Raising a lower bound with many small moment matrices: one Cl–Cl σ bond and four lone pairs of Cl₂ at 2.02 Å

Cl₂, with its nuclei 2.02 Å apart along z. We keep 10 electrons in 6 atom-centred combinations of RHF/cc-pVDZ orbitals, and freeze the other 24. They are 1 = sp(Cl1→Cl2), 2 = sp(Cl2→Cl1), 3 = px(Cl1), 4 = py(Cl1), 5 = px(Cl2), 6 = py(Cl2).

Let a_p and b_p remove an up and a down electron from orbital p, and E_pq = a_p†a_q + b_p†b_q. Then H = Σ h_pq E_pq + ½ Σ (pq|rs) (E_pq E_rs − δ_qr E_ps) is defined by these rounded integrals, with h_pq = h_qp and (pq|rs) = (qp|rs) = (rs|pq). Any others are set to zero. That can drop small repulsion integrals, apart from their mean field, which we add to h. With that and the rounding, this H is only a model of the active space. Energies are in millihartree.
h11 = −4067, h22 = −4067, h33 = −3693, h44 = −3693, h55 = −3693, h66 = −3693, h12 = −364, h35 = −73, h46 = −73
(11|11) = 607, (11|22) = 357, (11|33) = 495, (11|44) = 495, (11|55) = 282, (11|66) = 282, (22|22) = 607, (22|33) = 282, (22|44) = 282, (22|55) = 495, (22|66) = 495, (33|33) = 535, (33|44) = 476, (33|55) = 241, (33|66) = 237, (44|44) = 535, (44|55) = 237, (44|66) = 241, (55|55) = 535, (55|66) = 476, (66|66) = 535
(12|12) = 16, (13|13) = 37, (14|14) = 37, (15|15) = 2, (16|16) = 2, (23|23) = 2, (24|24) = 2, (25|25) = 37, (26|26) = 37, (34|34) = 30, (35|35) = 2, (46|46) = 2, (56|56) = 30
(11|12) = 30, (11|35) = 7, (11|46) = 7, (22|12) = 30, (22|35) = 7, (22|46) = 7, (33|12) = 9, (44|12) = 9, (55|12) = 9, (66|12) = 9
(12|35) = 4, (12|46) = 4, (13|15) = 4, (13|25) = 8, (14|16) = 4, (14|26) = 8, (23|25) = 4, (24|26) = 4, (34|56) = 2

E₀ is the lowest energy of this finite-basis H for 10 electrons with total spin 0. ⟨H⟩ is linear in the moments γ_pq = ⟨E_pq⟩ and Γ(pq|rs) = ⟨E_pq E_rs⟩ − δ_qr γ_ps, the spin-free one- and two-electron reduced density matrices (RDMs). As H is real, we can take the state to be real, with γ_pq = γ_qp and Γ(pq|rs) = Γ(rs|pq) = Γ(qp|sr). Minimizing ⟨H⟩ over all values of the moments that meet a chosen set of necessary conditions is a semidefinite program, and gives a lower bound (the variational 2-RDM method, or bootstrap).

Our operators are the excitations E_pq, the triplet excitations M_pq = √6 b_p†a_q, the singlet pairs S_pq = b_q a_p + b_p a_q, the triplet pairs T_pq = √6 a_q a_p, the hole pairs S† and T†, and c_p = √2 a_p and c†. The square roots only clear fractions. Averaging a state over all directions of its spin leaves γ and Γ unchanged, so we always do so, for trial states too. Then γ and Γ determine the averages of our operators' products. Normal ordering gives
⟨E_pq†E_rs⟩ = δ_pr γ_qs + Γ(qp|rs)
⟨M_pq†M_rs⟩ = 3δ_pr γ_qs − Γ(qp|rs) − 2Γ(qs|rp)
⟨S_pq†S_rs⟩ = Γ(pr|qs) + Γ(ps|qr)
⟨T_pq†T_rs⟩ = Γ(pr|qs) − Γ(ps|qr)
For holes, add 2δ_pq w_rs + 2δ_rs w_pq − δ_ps w_rq − δ_rq w_ps to each Γ(pq|rs), where w = δ − γ.

The N-representability conditions that we impose are:
- Sum rules, two for the number of electrons and one for the total spin: R = Σ γ_pp − 10, R_pq = Σ_r Γ(pq|rr) − 9γ_pq and V_pq = Σ_r Γ(pr|rq) + 3γ_pq are zero.
- Box bounds: 0 ≤ γ_pp ≤ 2, 0 ≤ Γ(pp|qq) ≤ 4, and any other γ is within ±1 and Γ within ±2.
- ⟨A†A⟩ ≥ 0 for each single operator A above.
- The square O†O has ⟨O†O⟩ ≥ 0 for every real combination O of the operators in a chosen basis, so that their moment matrix ⟨A†B⟩ is positive semidefinite. It has a block for each type of operator, and the constant 1 counts as type E. Complete blocks give the P (S, T), Q (S†, T†) and G (E, M) conditions. With only two holes, Q alone would already be exact.

This H is small enough to diagonalize, so we do that first. To make a trial state, we take the main kets of the exact lowest state, and optimize and round their amplitudes. This trial state, which we don't normalize, gives an upper bound. In its kets, pq creates the singlet pair a_p†b_q† + a_q†b_p†, and pp creates a_p†b_p†.
ψ = 100|12 33 44 55 66⟩ + 79|11 33 44 55 66⟩ + 79|22 33 44 55 66⟩ − 5|11 22 33 44 55⟩ − 5|11 22 33 44 66⟩ − 5|11 22 33 55 66⟩ − 5|11 22 44 55 66⟩ − 2|11 22 33 46 55⟩ − 2|11 22 35 44 66⟩
Its energy is U ≈ −22016.573, and its correlation energy, counted from the determinant of its most occupied natural orbitals, is 16.6. The orbitals hold 1.00, 1.00, 2.00, 2.00, 2.00 and 2.00 electrons. By the gap we mean U minus the lower bound, and by a gain or loss a rise or fall of the lower bound. We also solve with complete blocks beforehand, and use that bound and E₀ to judge our progress and decide when to stop.

We start with these operators in the basis:
Complete blocks: S†, T
The bound is then −22075.3.

Small matrices are cheaper than large ones, so instead of enlarging that basis we now choose small sets of operators of one type, and require each set's own moment matrix to be positive semidefinite. Sets may overlap. A step can start a new set, extend one, or merge two, and its cost is the number of new entries below the diagonal. At each step we look for moves that would rule out the current minimizer, and shortlist them by cheap estimates that use ψ. We try each candidate by solving again, and keep the one that gains most for its cost. Those that we show or work through are picked afterwards: the best of each sort of move, and a random sample of the others. Choices are made before rounding, and ties or very near ties are broken arbitrarily. Gains, losses and computed bounds follow from the rounded gaps, so a very small gain or loss shows as zero. Moments, matrix entries, weights and other diagnostics are each rounded from unrounded values, so they can disagree in the last digits, or show as zero when small. Numbers are computed in floating point unless they are called proved. Proved bounds are rounded outwards, and the windows between them come from the printed numbers, as do percentages. By the minimizer we mean the optimal moments, taken near their analytic centre if they aren't unique.

The dual solution is a certificate: it writes ⟨H⟩ as the bound plus nonnegative terms, such as weighted squares. A term's slack is its value in ψ, so the slacks add up to the gap and show where the bound, or ψ, falls short. In a tight certificate, an operator's square can therefore have a large weight only if the operator nearly annihilates ψ. A certificate's split into squares isn't unique, so squares that we quote in different places can come from different splits.

Step 1. The gap is 58.7. We try 23 candidates, and show 4.
Slack in each block or other part of the certificate, leaving out any that rounds to zero: box bounds 10, S† 1, T 48.
Terms with most slack, taking at most one from each block: the square of T14 + T26 − 0.1 T16 − 0.1 T24 with weight 3.7 has 18; 2.0(2 − Γ(35|64)) has 4.1.
candidate | a violated O | ⟨O†O⟩ | in ψ | cost | gain
start {T13†, T15†} | T13† + T15† | −5.6 | 0 | 1 | 7.1
start {T13†, T25†} | T13† + T25† | −6.0 | 0 | 1 | 17.8
start {T14†, T16†, T26†} | T14† + 0.7 T16† + 0.7 T26† | −8.1 | 0 | 3 | 18.3
start {T36†, T56†} | T36† − T56† | −5.6 | 0 | 1 | 1.2
We start {T13†, T25†}.

Step 2. The gap is 40.9. We try 23 candidates, and show 5.
Slack by part: box bounds 10.4, S† 1.0, T 29.5.
Terms with most slack: the square of T14 + T26 − 0.08 T16 − 0.08 T24 with weight 3.6 has 18; 2.0(2 − Γ(35|64)) has 4.1.
The off-diagonal moments that lower the minimizer's energy most, relative to ψ, are Γ(11|46) = −1.30 (0.00 in ψ; coefficient 14 in ⟨H⟩, counting every term with this moment), Γ(22|46) = −1.30 (0.00 in ψ; coefficient 14 in ⟨H⟩) and Γ(12|46) = −1.51 (0.00 in ψ; coefficient 8 in ⟨H⟩).
The minimizer has Γ(12|46) = −1.51 (0.00 in ψ; coefficient 8 in ⟨H⟩) and Γ(16|42) = 1.51 (0.00 in ψ; coefficient 0 in ⟨H⟩). For A = T14† and B = T26†,
⟨A†A⟩ = 6 − 3γ11 − 3γ44 + Γ(11|44) − Γ(14|41) = 0
⟨A†B⟩ = Γ(12|46) − Γ(16|42) = −3.03, ⟨B†B⟩ = 6 − 3γ22 − 3γ66 + Γ(22|66) − Γ(26|62) = 0
So O = A + B has ⟨O†O⟩ = −6.1, against 0 in ψ.
candidate | a violated O | ⟨O†O⟩ | in ψ | cost | gain
start {E43, E65} | E43 + E65 | −4.0 | <0.01 | 1 | 8.0
start {E53, E64} | E53 − E64 | −4.0 | <0.01 | 1 | 7.9
start {T14†, T16†, T26†} | T14† + 0.8 T26† + 0.7 T16† | −8.7 | 0 | 3 | 18.5
start {T14†, T26†} | T14† + T26† | −6.1 | 0 | 1 | 18.4
start {T36†, T45†} | T36† + T45† | −8.0 | 0 | 1 | 8.0
We start {T14†, T26†}.

Step 3. The gap is 22.52. We try 18 candidates, and show 6.
Slack by part: box bounds 11.0, S† 0.8, T 10.7.
The minimizer has Γ(34|56) = −1.99 (0.00 in ψ; coefficient 4 in ⟨H⟩), γ33 = 1.99, γ66 = 1.99, Γ(34|43) = −1.98 and Γ(56|65) = −1.98. For O = E43 + E56,
⟨O†O⟩ = [γ33 + Γ(34|43)] + [γ66 + Γ(56|65)] + 2Γ(34|56) = 0.01 + 0.01 − 3.98 = −3.96, against less than 0.01 in ψ.
candidate | a violated O | ⟨O†O⟩ | in ψ | cost | gain
start {E34, E56} | E34 + E56 | −4.0 | <0.01 | 1 | 7.97
start {E43, E56} | E43 + E56 | −4.0 | <0.01 | 1 | 3.56
start {E43, E56, E65} | E43 + 0.7 E56 + 0.7 E65 | −5.6 | 0.01 | 3 | 11.50
start {E53, E64} | E53 − E64 | −4.0 | <0.01 | 1 | 7.95
start {E54, E63} | E54 − E63 | −4.0 | <0.01 | 1 | 3.59
start {T36†, T45†} | T36† + T45† | −8.0 | 0 | 1 | 8.00
We start {T36†, T45†}.

Step 4. The gap is 14.52. We try 18 candidates, and show 5.
Terms with most slack: the square of T12 + 0.16 T35 + 0.16 T46 with weight 26 has 8.0; 1.5(2 − Γ(36|54)) has 3.0.
candidate | a violated O | ⟨O†O⟩ | in ψ | cost | gain
start {E43, E56} | E43 + E56 | −4.0 | <0.01 | 1 | 3.56
start {M12, M35} | M35 − 0.5 M12 | −0.37 | 0.29 | 1 | 0.52
start {M34, M65} | M34 + M65 | −4.0 | 0.01 | 1 | 3.57
start {T16†, T24†} | T16† − T24† | −2.6 | 0 | 1 | 0.75
start {T35†, T46†} | T35† + T46† | −8.0 | 0 | 1 | 3.61
We start {T35†, T46†}.

Step 5. The gap is 10.91. We try 18 candidates, and show 6.
The minimizer has Γ(16|24) = 0.30 (−0.01 in ψ; coefficient 0 in ⟨H⟩), γ11 = 1.03, γ44 = 1.98, Γ(16|61) = −1.02 and Γ(24|42) = −1.02. For O = E61 − 0.3 E24,
⟨O†O⟩ = [γ11 + Γ(16|61)] + 0.09[γ44 + Γ(24|42)] − 0.6Γ(16|24) = 0.010 + 0.086 − 0.180 = −0.084, against 0.10 in ψ.
candidate | a violated O | ⟨O†O⟩ | in ψ | cost | gain
add T12† to {T35†, T46†} | T12† + T35† | −1.5 | 0 | 2 | 8.13
start {E13, E52} | E52 + 0.4 E13 | −0.19 | 0.15 | 1 | 2.36
start {E23, E51} | E51 − 0.3 E23 | −0.076 | 0.10 | 1 | 0.64
start {E24, E61} | E61 − 0.3 E24 | −0.084 | 0.10 | 1 | 0.64
start {M31, M52} | M31 + M52 | −1.2 | 0.01 | 1 | 0.66
start {T12†, T35†} | T12† + T35† | −1.5 | 0 | 1 | 3.15
We add T12† to {T35†, T46†}.

Step 6. The gap is 2.784. We try 20 candidates, and show 5.
Slack by part: S† 0.07, T 2.71.
The minimizer has Γ(12|53) = 0.66 (0.00 in ψ; coefficient 8 in ⟨H⟩) and Γ(13|52) = −0.66 (0.00 in ψ; coefficient 16 in ⟨H⟩). For A = T15† and B = T23†,
⟨A†A⟩ = 6 − 3γ11 − 3γ55 + Γ(11|55) − Γ(15|51) = 0
⟨A†B⟩ = Γ(12|53) − Γ(13|52) = 1.32, ⟨B†B⟩ = 6 − 3γ22 − 3γ33 + Γ(22|33) − Γ(23|32) = 0
So O = A − B has ⟨O†O⟩ = −2.6, against 0 in ψ.
candidate | a violated O | ⟨O†O⟩ | in ψ | cost | gain
start {E21, E53} | E53 − 0.4 E21 | −0.27 | 0.26 | 1 | 0.614
start {E31, E52} | E31 + E52 | −1.3 | <0.01 | 1 | 0.747
start {M12, M22, M46} | M46 − 0.8 M12 − 0.6 M22 | −1.4 | 0.01 | 3 | 0.616
start {T15†, T23†} | T15† − T23† | −2.6 | 0 | 1 | 0.752
start {T45†, T56†} | T45† − T56† | −1.3 | 0 | 1 | 0.000
We start {T15†, T23†}.

Step 7. The gap is 2.032. We try 21 candidates, and show 8.
Slack by part: S† 0.07, T 1.96.
Terms with most slack: the square of T16 − T24 + 0.75 T14 − 0.75 T26 with weight 2.0 has 1.4.
candidate | a violated O | ⟨O†O⟩ | in ψ | cost | gain
merge {T13†, T25†} and {T15†, T23†} | T13† + T15† − 0.3 T23† | −0.20 | 0 | 4 | 0.666
add T16† to {T14†, T26†} | T14† − T16† | −1.2 | 0 | 2 | 0.177
add T56† to {T36†, T45†} | T45† − T56† | −1.2 | 0 | 2 | 0.000
start {E41, E61} | E41 + E61 | −0.61 | 0.001 | 1 | 0.151
start {E41, E62} | E41 + E62 | −1.3 | <0.01 | 1 | 0.747
start {E42, E62} | E42 + E62 | −0.61 | 0.001 | 1 | 0.151
start {T16†, T24†} | T16† − T24† | −2.6 | 0 | 1 | 0.751
start {T24†, T26†} | T24† − T26† | −1.2 | 0 | 1 | 0.151
We start {T16†, T24†}.

Step 8. The gap is 1.281. We try 22 candidates, and show 6.
Slack by part: S† 0.07, T 1.21.
Off the diagonal, the energy is lowered most by Γ(11|35) = −0.05 (0.00 in ψ; coefficient 14 in ⟨H⟩), Γ(11|46) = −0.05 (0.00 in ψ; coefficient 14 in ⟨H⟩) and Γ(22|35) = −0.05 (0.00 in ψ; coefficient 14 in ⟨H⟩).
candidate | a violated O | ⟨O†O⟩ | in ψ | cost | gain
merge {T14†, T26†} and {T16†, T24†} | (no short one found with round coefficients and a sizeable violation) | – | – | 4 | 0.666
add T23† to {T13†, T25†} | T23† + T25† | −0.23 | 0 | 2 | 0.013
add T13† to {T15†, T23†} | T13† + T15† | −0.23 | 0 | 2 | 0.013
start {E42, E62} | E42 − E62 | −0.11 | 0.006 | 1 | 0.000
start {M11, M22, M35} | M35 + 0.7 M11 + 0.7 M22 | −0.16 | 0.005 | 3 | 0.053
start {T45†, T56†} | T45† + T56† | −0.23 | 0 | 1 | 0.000
We merge {T14†, T26†} and {T16†, T24†}.

Step 9. The gap is 0.615. We try 19 candidates, and show 6.
Slack by part: S† 0.01, T 0.61.
Terms with most slack: the square of T13 + T15 − T23 − T25 with weight 1.5 has 0.61.
The minimizer has Γ(35|66) = 0.056 (0.00 in ψ; coefficient 0 in ⟨H⟩), γ66 = 1.998, Γ(33|66) = 3.992, Γ(36|63) = −2.00, Γ(36|65) = −0.055, Γ(55|66) = 3.992 and Γ(56|65) = −2.00. For O = M36 + M56,
⟨O†O⟩ = [3γ66 − 2Γ(33|66) − Γ(36|63)] + [3γ66 − 2Γ(55|66) − Γ(56|65)] − 2[2Γ(35|66) + Γ(36|65)] = 0.010 + 0.010 − 0.114 = −0.094, against 0.003 in ψ.
candidate | a violated O | ⟨O†O⟩ | in ψ | cost | gain
merge {T13†, T25†} and {T15†, T23†} | (no short one found with round coefficients and a sizeable violation) | – | – | 4 | 0.610
add T15† to {T13†, T25†} | T13† + T15† | −0.21 | 0 | 2 | 0.011
start {E32, E52} | E32 − E52 | −0.10 | 0.006 | 1 | 0.010
start {M11, M22, M53} | M53 + 0.7 M11 + 0.7 M22 | −0.14 | 0.005 | 3 | 0.609
start {M36, M56} | M36 + M56 | −0.094 | 0.0033 | 1 | 0.000
start {T13†, T15†} | T13† + T15† | −0.21 | 0 | 1 | 0.011
We start {M11, M22, M53}.

We stop here, because the gap meets our target of 0.256. We did try 15 more candidates, which would have gained up to 0.001, but we leave them out. We end with 6 sets and 15 entries, for which the bound is −22016.579 and the gap is 0.006:
set | loss if removed
M11, M22, M53 | 0.609
T13†, T25† | 0.753
T36†, T45† | 8.00
T12†, T35†, T46† | 11.08
T15†, T23† | 0.808
T14†, T16†, T24†, T26† | 20.08
Merging all the sets of each type would take 81 entries and leave a gap of 0.005.

Completing every block, which gives all of P, Q and G, would leave a gap of 0.005. Adding the T1 and T2 conditions as well, ⟨O†O + OO†⟩ ≥ 0 for every cubic O, would leave 0.005.

For a proof in whole numbers, we take the conditions that we chose, and leave out operators or split blocks wherever that loses little. We then search for whole numbers near their sum-of-squares certificate for 100⟨H⟩, by lattice reduction and simulated annealing. Each Gram matrix Z below is given by its lower triangle. It is positive semidefinite, since in Gaussian elimination no pivot is negative, and a zero pivot has only zeros beside it, and so Σ Z_AB ⟨A†B⟩ ≥ 0.

M11: 3856
M22: 3856 3856
M53: 300 300 165
Pivots: 3856, 0, 142

S12†: 20780
S46†: 400 17575
S35†: 400 100 17563
S11†: 13100 200 200 16240
S22†: 13100 200 200 400 16240
S66†: 0 2650 0 50 925 16105
S44†: 0 2650 0 925 50 50 16101
S33†: 0 0 2650 925 50 0 750 16072
S55†: 0 0 2650 50 925 750 0 50 15859
Pivots: 20780, 17567, 17555, 7981, 243, 11677, 10067, 8045, 79

S13†: 24578
S25†: 200 24365
S23†: 12050 3650 12178
S15†: 3650 12050 600 11965
Pivots: 24578, 24363, 5752, 3988

S26†: 24611
S14†: 200 24607
S16†: 12050 3200 12211
S24†: 3200 12050 600 12207
Pivots: 24611, 24605, 5920, 4874

S34†: 30709
S56†: 0 30516
S36†: 2650 2650 17284
S45†: 2650 2650 100 17074
Pivots: 30709, 30516, 16825, 16608

T25†: 46970
T13†: 200 16323
Pivots: 46970, 16322

T45†: 13625
T36†: 100 13623
Pivots: 13625, 13622

T12†: 28948
T35†: 400 13787
T46†: 400 100 13769
Pivots: 28948, 13781, 13763

T15†: 31498
T23†: −200 13995
Pivots: 31498, 13994

T26†: 46997
T16†: 0 31525
T14†: 200 150 16345
T24†: 150 −200 0 14017
Pivots: 46997, 31525, 16343, 14015

Single squares, with |O|² = O†O: 48167|T56†|²
Sum rules: 87972 R + 128 R11 − 22300 R12 − 6444 R22 + 8471 R33 − 5300 R35 + 8420 R44 − 5300 R46 − 15391 R55 − 15664 R66 + 9310 V11 − 24100 V12 + 15882 V22 − 13865 V33 − 5300 V35 − 13872 V44 − 5300 V46 + 10423 V55 + 10204 V66
Subtract the averages of all these from 100⟨H⟩. For example, these coefficients of 100⟨H⟩ split as follows:
γ12: −72800 = −201200 (S†) + 128400 (sum rules)
Γ(13|31): 3700 = 24578 (S†) − 16323 (T†) − 4555 (sum rules)
Γ(14|41): 3700 = 24607 (S†) − 16345 (T†) − 4562 (sum rules)
Γ(25|52): 3700 = 24365 (S†) − 46970 (T†) + 26305 (sum rules)
Γ(34|43): 3000 = 30709 (S†) − 27737 (sum rules) + 28 (remainder)
Γ(56|65): 3000 = 30516 (S†) − 48167 (single squares) + 20627 (sum rules) + 24 (remainder)
The remainder is −2200728 − 149γ33 − 32γ44 − 14Γ(33|66) + 28Γ(34|43) + 31Γ(35|53) − 28Γ(44|55) + 62Γ(46|64) − 28Γ(55|66) + 24Γ(56|65), which by the box bounds is at least −2201660.
So E₀ ≥ −2201660/100. The computed bound was −22016.579, so this shorter proof gives up 0.021.

With the trial state, we have proved −22016.600 ≤ E₀ ≤ −22016.572, a window of 0.028, or 0.17% of ψ's correlation energy. Our earlier diagonalization gave E₀ ≈ −22016.578, so the lower bound is off by 0.022 and the upper by 0.006.